Adding strictly correlated electrons to 9 sites of a square lattice

A finite lattice model has any number of electrons, at most one per site. The sites are A (2,0), B (0,1), C (1,1), D (2,1), E (4,0), F (5,0), G (6,0), H (7,0), J (5,1):

      A   E F G H
  B C D     J

The Coulomb pair energy 100/r is rounded to w = 100, 71, 50, 45, 33, 32, 25, 24, 20, 20, 16, 14 at squared distances r² = 1, 2, 4, 5, 9, 10, 16, 17, 25, 26, 37, 50. For 0 ≤ x ≤ 0.9 the mean occupations are ρ = A 0.9, B 0.8, C 0.7, D 0.4, E 0.8, F 0.3, G 0.6, H x, J 0.1 + x. A plan is a mixture of configurations (lists of occupied sites) with these means, and V(x) is the least mean repulsion of any plan.

The pair energies are
   B   C   D  E   F   G   H   J
A 45  71 100 50  33  25  20  32
B    100  50 24  20  16  14  20
C        100 32  24  20  16  25
D            45  32  24  20  33
E               100  50  33  71
F                   100  50 100
G                       100  71
H                            45

Lower bounds. For a potential u on the sites, let c be the least of repulsion minus summed u over the 512 configurations. Averaging over a plan gives V(x) ≥ c + Σ u_i ρ_i(x), a line of slope u_H + u_J. Each u below is optimal at the stated x, and a configuration that attains c is in brackets.
1. At x = 0, u = (220, 185, 247, 243, 211, 214, 152, 104, 185) has c = 433 − 1015 = −582 (ABCEG) and Σuρ = 958.8 + 289x, so V ≥ 376.8 + 289x.
2. At x = 0.9, u = (268, 219, 288, 292, 311, 323, 282, 228, 289) has c = 632 − 1637 = −1005 (ABCEFH) and Σuρ = 1278.6 + 517x, so V ≥ 273.6 + 517x.
3. Lines 1 and 2 cross at x ≈ 0.45, where u = (248, 205, 272, 272, 248, 257, 241, 187, 223) has c = 632 − 1417 = −785 (ABCEFH) and Σuρ = 1128.8 + 410x, so V ≥ 343.8 + 410x.
4. Lines 1 and 3 cross at x ≈ 0.27, where u = (243, 204, 271, 267, 244, 252, 190, 137, 218) has c = 632 − 1351 = −719 (ABCEFH) and Σuρ = 1085 + 355x, so V ≥ 366 + 355x.
5. Lines 2 and 3 cross at x ≈ 0.66, where u = (250, 205, 274, 274, 268, 284, 268, 214, 250) has c = 632 − 1495 = −863 (ABCEFH) and Σuρ = 1175.8 + 464x, so V ≥ 312.8 + 464x.
6. Lines 1 and 4 cross at x ≈ 0.16, where u = (225, 186, 253, 249, 226, 233, 171, 119, 200) has c = 433 − 1061 = −628 (ABCEG) and Σuρ = 1001.3 + 319x, so V ≥ 373.3 + 319x.
7. Lines 3 and 4 cross at x ≈ 0.40, where u = (244, 205, 272, 268, 244, 253, 237, 183, 219) has c = 632 − 1401 = −769 (ABCEFH) and Σuρ = 1116.4 + 402x, so V ≥ 347.4 + 402x.
8. Lines 3 and 5 cross at x ≈ 0.57, where u = (248, 205, 272, 272, 248, 264, 248, 194, 230) has c = 632 − 1431 = −799 (ABCEFH) and Σuρ = 1135.8 + 424x, so V ≥ 336.8 + 424x.
9. Lines 2 and 5 cross at x ≈ 0.74, where u = (268, 219, 288, 292, 290, 302, 282, 228, 268) has c = 632 − 1595 = −963 (ABCEFH) and Σuρ = 1253.4 + 496x, so V ≥ 290.4 + 496x.
10. Lines 1 and 6 cross at x ≈ 0.12, where u = (221, 185, 248, 244, 221, 224, 162, 114, 195) has c = 433 − 1037 = −604 (ABCEG) and Σuρ = 978.8 + 309x, so V ≥ 374.8 + 309x.
11. Lines 4 and 6 cross at x ≈ 0.20, where u = (242, 203, 270, 266, 243, 250, 188, 136, 217) has c = 433 − 1146 = −713 (ABCEG) and Σuρ = 1079.5 + 353x, so V ≥ 366.5 + 353x.
12. Lines 4 and 7 cross at x ≈ 0.40, where u = (244, 205, 272, 268, 244, 253, 192, 138, 219) has c = 632 − 1356 = −724 (ABCEFH) and Σuρ = 1089.4 + 357x, so V ≥ 365.4 + 357x.

Upper bounds. At both ends, and wherever the highest line changes, a plan attains it:
x = 0: 0.5 ABCEG + 0.2 ABDF + 0.1 ABDEG + 0.1 ACEJ + 0.1 CDEF costs 0.5·433 + 0.2·280 + 0.1·429 + 0.1·281 + 0.1·333 = 376.8.
Lines 1 and 10, x = 2/20 = 0.1: 0.5 ABCEG + 0.1 ABDEG + 0.1 ABDFH + 0.1 ABDFJ + 0.1 ACEJ + 0.1 CDEF costs 0.5·433 + 0.1·429 + 0.1·384 + 0.1·465 + 0.1·281 + 0.1·333 = 405.7.
Lines 10 and 6, x = 1.5/10 = 0.15: 0.5 ABCEG + 0.15 ABDFJ + 0.1 ABDEG + 0.1 ACEHJ + 0.1 CDEF + 0.05 ABDFH costs 0.5·433 + 0.15·465 + 0.1·429 + 0.1·395 + 0.1·333 + 0.05·384 = 421.15.
Lines 6 and 11, x = 6.8/34 = 0.2: 0.5 ABCEG + 0.2 ABDFJ + 0.1 ABDEG + 0.1 ACEHJ + 0.1 CDEFH costs 0.5·433 + 0.2·465 + 0.1·429 + 0.1·395 + 0.1·452 = 437.1.
Lines 11 and 4, x = 0.5/2 = 0.25: 0.4 ABCEG + 0.15 ABDFJ + 0.1 ABCEHJ + 0.1 ABDEG + 0.1 ACEGJ + 0.1 CDEFH + 0.05 ABDFH costs 0.4·433 + 0.15·465 + 0.1·598 + 0.1·429 + 0.1·447 + 0.1·452 + 0.05·384 = 454.75.
Lines 4 and 12, x = 0.6/2 = 0.3: 0.3 ABCEG + 0.1 ABCEFH + 0.1 ABCEHJ + 0.1 ABDEG + 0.1 ABDFH + 0.1 ABDFJ + 0.1 ACEGJ + 0.1 CDEGJ costs 0.3·433 + 0.1·632 + 0.1·598 + 0.1·429 + 0.1·384 + 0.1·465 + 0.1·447 + 0.1·471 = 472.5.
Lines 12 and 7, x = 18/45 = 0.4: 0.2 ABCEGJ + 0.2 ABDFH + 0.1 ABCEFH + 0.1 ABCEG + 0.1 ABCEHJ + 0.1 ABDEG + 0.1 ACEGJ + 0.1 CDEGJ costs 0.2·652 + 0.2·384 + 0.1·632 + 0.1·433 + 0.1·598 + 0.1·429 + 0.1·447 + 0.1·471 = 508.2.
Lines 7 and 3, x = 3.6/8 = 0.45: 0.25 ABCEGJ + 0.2 ABDFH + 0.1 ABCEFH + 0.1 ABCEHJ + 0.1 ABDEG + 0.1 ACEGJ + 0.1 CDEGJ + 0.05 ABCEGH costs 0.25·652 + 0.2·384 + 0.1·632 + 0.1·598 + 0.1·429 + 0.1·447 + 0.1·471 + 0.05·616 = 528.3.
Lines 3 and 8, x = 7/14 = 0.5: 0.3 ABCEGJ + 0.2 ABDFH + 0.1 ABCEFH + 0.1 ABCEHJ + 0.1 ABDEGH + 0.1 ACEGJ + 0.1 CDEGJ costs 0.3·652 + 0.2·384 + 0.1·632 + 0.1·598 + 0.1·616 + 0.1·447 + 0.1·471 = 548.8.
Lines 8 and 5, x = 24/40 = 0.6: 0.2 ABCEGJ + 0.2 ABDFHJ + 0.1 ABCEFH + 0.1 ABCEGH + 0.1 ABCEHJ + 0.1 ABDEGH + 0.1 ACEGJ + 0.1 CDEGJ costs 0.2·652 + 0.2·614 + 0.1·632 + 0.1·616 + 0.1·598 + 0.1·616 + 0.1·447 + 0.1·471 = 591.2.
Lines 5 and 9, x = 22.4/32 = 0.7: 0.3 ABCEGJ + 0.2 ABDFHJ + 0.1 ABCEFH + 0.1 ABCEHJ + 0.1 ABDEGH + 0.1 ACEGHJ + 0.1 CDEGHJ costs 0.3·652 + 0.2·614 + 0.1·632 + 0.1·598 + 0.1·616 + 0.1·661 + 0.1·685 = 637.6.
Lines 9 and 2, x = 16.8/21 = 0.8: 0.2 ABCEGHJ + 0.2 ABCEGJ + 0.2 ABDFHJ + 0.1 ABCEFH + 0.1 ABDEHJ + 0.1 ACEGHJ + 0.1 CDEGHJ costs 0.2·880 + 0.2·652 + 0.2·614 + 0.1·632 + 0.1·602 + 0.1·661 + 0.1·685 = 687.2.
x = 0.9: 0.4 ABCEGHJ + 0.2 ABDFHJ + 0.1 ABCEGJ + 0.1 ABDEHJ + 0.1 ACEFHJ + 0.1 CDEGHJ costs 0.4·880 + 0.2·614 + 0.1·652 + 0.1·602 + 0.1·702 + 0.1·685 = 738.9.
Mixing neighbouring plans attains it in between, so V is exact throughout. Its greatest sag below its end-to-end chord is 29.55, and relative to that the largest gap was 74% with 2 lines, 24% with 3, 15% with 4, 4.8% with 5, 4.3% with 6 to 8, 1.1% with 9 and 0.65% with 10 or 11.

At a kink two potentials are optimal, so their difference stops a combination of counts n from fluctuating:
x | slope | in every optimal plan
0.1 | 289 → 309 | 10n(EFGHJ) + n(ACD) = 22
0.15 | 309 → 319 | 9n(FG) + 5n(CDEHJ) + 4n(A) + n(B) = 24, and also n(BCDEFGHJ) = 4
0.2 | 319 → 353 | n(ABCDEFGHJ) = 5
0.25 | 353 → 355 | 2n(FG) + n(ABCDEHJ) = 6
0.3 | 355 → 357 | 2n(G) + n(ABCDFHJ) = 5
0.4 | 357 → 402 | n(GH) = 1
0.45 | 402 → 410 | n(ADEFGHJ) = 4
0.5 | 410 → 424 | n(FGHJ) = 2
0.6 | 424 → 464 | 10n(EFGHJ) + n(ACD) = 32
0.7 | 464 → 496 | 11n(E) + 9n(ADFJ) + 7n(BCGH) = 50, and also n(ABCDEFGHJ) = 6
0.8 | 496 → 517 | n(EFJ) = 2
For any bias b between 357 and 402, V(x) − bx is least at x = 0.4. Of the slope's overall rise of 228, the kinks where the total number is sharp carry 34 at x = 0.2 (five electrons) and 32 at x = 0.7 (six electrons).